Weighted clusters for the spin-1/2 XY model on the pendant-spin maple-leaf lattice, J = (1, 1, 1, 1), Δ = 0

Spins 1/2 sit on the infinite maple-leaf lattice with one extra site hanging from every site. Its 2D cell has twelve sites (A1 to A6, B1 to B6), and A6(0,−1) is A6 shifted by (0,−1) cells. Each cell's 21 bonds form four symmetry classes:
class 1, J₁ = 1: A1–A2, A1–A5, A2–A5, A3–A4, A3–A6, A4–A6 (making triangles)
class 2, J₂ = 1: A1–A6(0,−1), A2–A3, A4–A5(−1,0) (making dimers)
class 3, J₃ = 1: A1–A3(0,−1), A1–A4(1,0), A2–A4, A2–A6(0,−1), A3–A5, A5–A6(1,0) (making hexagons)
class 4, J₄ = 1: A1–B1, A2–B4, A3–B5, A4–B3, A5–B6, A6–B2 (to the pendant sites, making dimers)
H = Σ J (SˣᵢSˣⱼ + SʸᵢSʸⱼ + Δ SᶻᵢSᶻⱼ) counts each bond once, with Δ = 0 and ħ = 1. Bound the ground-state energy per site, e.

Bounds are rounded outwards (lower ones down, upper ones up). Gaps and percentages come from the printed numbers.

Let t₁, t₂, t₃, t₄ be the means of ⟨SˣSˣ + SʸSʸ⟩ over each class and z₁, z₂, z₃, z₄ those of ⟨SᶻSᶻ⟩ over each class. Then e = 0.5 t₁ + 0.25 t₂ + 0.5 t₃ + 0.5 t₄. One bond splits by its total Sᶻ, with levels −0.5, 0.5, 0. Term by term, e ≥ −(7/4) × 0.5 = −0.8750.

Any state bounds e from above. These repeat a unit along the given cell vectors, perhaps with commuting or disjoint gates on top, so that interval arithmetic can evaluate them on the infinite lattice.
optimized unit | repeated by | e ≤
24 unentangled spins | (1,2) (1,0) | −0.2775
24 spins with 42 commuting gates exp(−iθSᶻSᶻ), one a bond, in local axes | (1,2) (1,0) | −0.3203
one 16-site, one 4-site and four 1-site clusters | (1,2) (1,0) | −0.3093
one 16-site, one 4-site and four 1-site clusters joined by four 4-site gates | (1,2) (1,0) | −0.3231

For Anderson's cluster bound, spread one cell's total couplings, 6 for t₁, 3 for t₂, 6 for t₃, 6 for t₄, 0 for z₁, 0 for z₂, 0 for z₃ and 0 for z₄, over the matching terms in a cluster, to make an operator W. Averaged over its symmetry copies, ⟨W⟩ = 12e in the ground state, so e ≥ λ/12 for its lowest eigenvalue λ. The weights can be tuned, and other terms added with weights that cancel over equivalent places, since neither changes that average. These are six of 50 clusters tried with tuned weights, each the best trade-off of bound and simplicity in its size range, except V, picked as a weaker contrast:
I, A1 with five of its six neighbours: A1, A4(1,0), A5, A2, A3(0,−1), B1
II, A1 with its six neighbours and one further site: A1, A4(1,0), A5, A2, A6(0,−1), A3(0,−1), B1, B5(0,−1)
III, a class-3 bond with eight of its nine neighbours: A1, A3(0,−1), A6(0,−1), A2, A5, A4(1,0), A4(0,−1), B1, B5(0,−1), A5(0,−1)
IV, a class-3 bond with its nine neighbours and one further site: A1, A3(0,−1), A6(0,−1), A2, A5, A4(1,0), A4(0,−1), A2(0,−1), A5(0,−1), B1, B5(0,−1), B3(1,0)
V, a class-1 triangle with its nine neighbours: A1, A2, A5, A3, A4(1,0), A6(0,−1), A4, A3(0,−1), A6(1,0), B1, B4, B6
VI, a class-3 bond with its nine neighbours and three further sites: A1, A3(0,−1), A6(0,−1), A2, A5, A4(1,0), A4(0,−1), A2(0,−1), A5(0,−1), B1, B5(0,−1), A5(−1,−1), A1(0,−1), A6(1,0)

The table has certified lower bounds on e, with the number of free weights in brackets. The gap is from a row's best bound to the best trial state's energy, relative to that energy's magnitude, 0.3231.
cluster | sites | bonds by class | equal weights | tuned weights | added pair terms | added four-site terms | gap | seconds
I | 6 | 3+1+2+1 | −0.4819 | −0.3835 (6) | none free | none free | 19% | 0.1
II | 8 | 4+2+3+2 | −0.4374 | −0.3689 (14) | −0.3682 (20) | not run | 14% | 0.3
III | 10 | 6+2+4+2 | −0.4321 | −0.3651 (20) | −0.3604 (40) | not run | 12% | 1
IV | 12 | 7+3+5+3 | −0.4217 | −0.3609 (28) | −0.3567 (66) | not run | 10% | 8
V | 12 | 6+3+6+3 | −0.4087 | −0.3675 (4) | none free | not run | 14% | 1
VI | 14 | 10+4+7+2 | −0.4261 | −0.3628 (38) | not run | not run | 12% | 24
On IV, tuned weights close 62% of the gap from −0.4217 and added pair terms 4.3%. The 10 sites of III beat the 12 of V by 0.0071.

Number the sites of V from 1 to 12. Each row's terms share its weight evenly.
for | terms | equal weight | mean in a ground state of that W | tuned weight
t₁ | 1–2, 1–3, 2–3 | 3 | −0.083 | 5.4
t₁ | 4–7, 5–9, 6–8 | 3 | −0.467 | 0.6
t₂ | 1–6, 2–4, 3–5 | 3 | 0.042 | 3
t₃ | 1–5, 2–6, 3–4 | 3 | −0.168 | 4.2
t₃ | 1–8, 2–7, 3–9 | 3 | −0.054 | 1.8
t₄ | 1–10, 2–11, 3–12 | 6 | −0.453 | 6
z₁ | 1–2, 1–3, 2–3 | 0 | −0.009 | 0.1
z₁ | 4–7, 5–9, 6–8 | 0 | −0.219 | −0.1
z₂ | 1–6, 2–4, 3–5 | 0 | 0.005 | 0
z₃ | 1–5, 2–6, 3–4 | 0 | −0.027 | −0.8
z₃ | 1–8, 2–7, 3–9 | 0 | −0.007 | 0.8
z₄ | 1–10, 2–11, 3–12 | 0 | −0.203 | 0
Equal weights let t₁ be −0.467 on 4–7 but −0.083 on the equivalent 1–2. Tuning gives these two terms the weights 0.20 and 1.8, and both means become −0.104 in a mixture of the tuned W's lowest states. For total Sᶻ = 0, 1, 2, 3, 4, W's lowest levels are −4.4095, −4.3321, −4.2296, −4.0961, −3.1130, and no other sector goes below the least of them. With these rounded weights, interval Cholesky factorization proves W ≥ −4.4096, so e ≥ −0.3675.

The best lower bound is the table's entry for IV with added pair terms, whose certificate isn't printed. So −0.3567 ≤ e ≤ −0.3231, which is 0.0456 to 0.0792 below the unentangled state's −0.2775. Diagonalizing 12 sites with periods (1,0) (0,1) gives an uncertified −0.3043, which the upper bound rules out for the infinite lattice.
uncertified mean | optimum of cluster IV | best trial state | difference × coefficient in e
t₁ | −0.1175 | −0.1034 | 0.0071
t₂ | −0.0290 | 0.0104 | 0.0099
t₃ | −0.1971 | −0.1962 | 0.0005
t₄ | −0.3843 | −0.3518 | 0.0163
z₁ | −0.0174 | −0.0177 | 0.0000
z₂ | −0.0057 | 0.0026 | 0.0000
z₃ | −0.0329 | −0.0257 | 0.0000
z₄ | −0.1379 | −0.1089 | 0.0000
The last column adds up to 0.0338, which differs from cluster IV's gap of 0.0336 owing to rounding.

Retuning cluster IV, without added terms, at other values of Δ gives these bounds, beside some of its uncertified means:
Δ | e ≥ | z₁ | z₂ | z₃ | z₄
−0.6 | −0.3133 | 0.02 | 0.03 | −0.02 | −0.09
−0.4 | −0.3256 | −0.01 | 0.01 | −0.03 | −0.12
−0.2 | −0.3420 | −0.01 | −0.001 | −0.03 | −0.13
0.2 | −0.3818 | −0.02 | −0.01 | −0.04 | −0.16
0.4 | −0.4050 | −0.03 | −0.01 | −0.04 | −0.17
0.8 | −0.4594 | −0.04 | −0.02 | −0.06 | −0.19
Used as a trial state at another Δ, the original ground state has energy e + (0.5 z₁ + 0.25 z₂ + 0.5 z₃ + 0.5 z₄)(Δ), which can't be below that row's bound. Since e ≤ −0.3231, Δ = 0.8 gives 0.5 z₁ + 0.25 z₂ + 0.5 z₃ + 0.5 z₄ ≥ (−0.4594 + 0.3231)/0.8 ≥ −0.171 and Δ = −0.6 gives 0.5 z₁ + 0.25 z₂ + 0.5 z₃ + 0.5 z₄ ≤ (−0.3133 + 0.3231)/(−0.6) ≤ −0.016.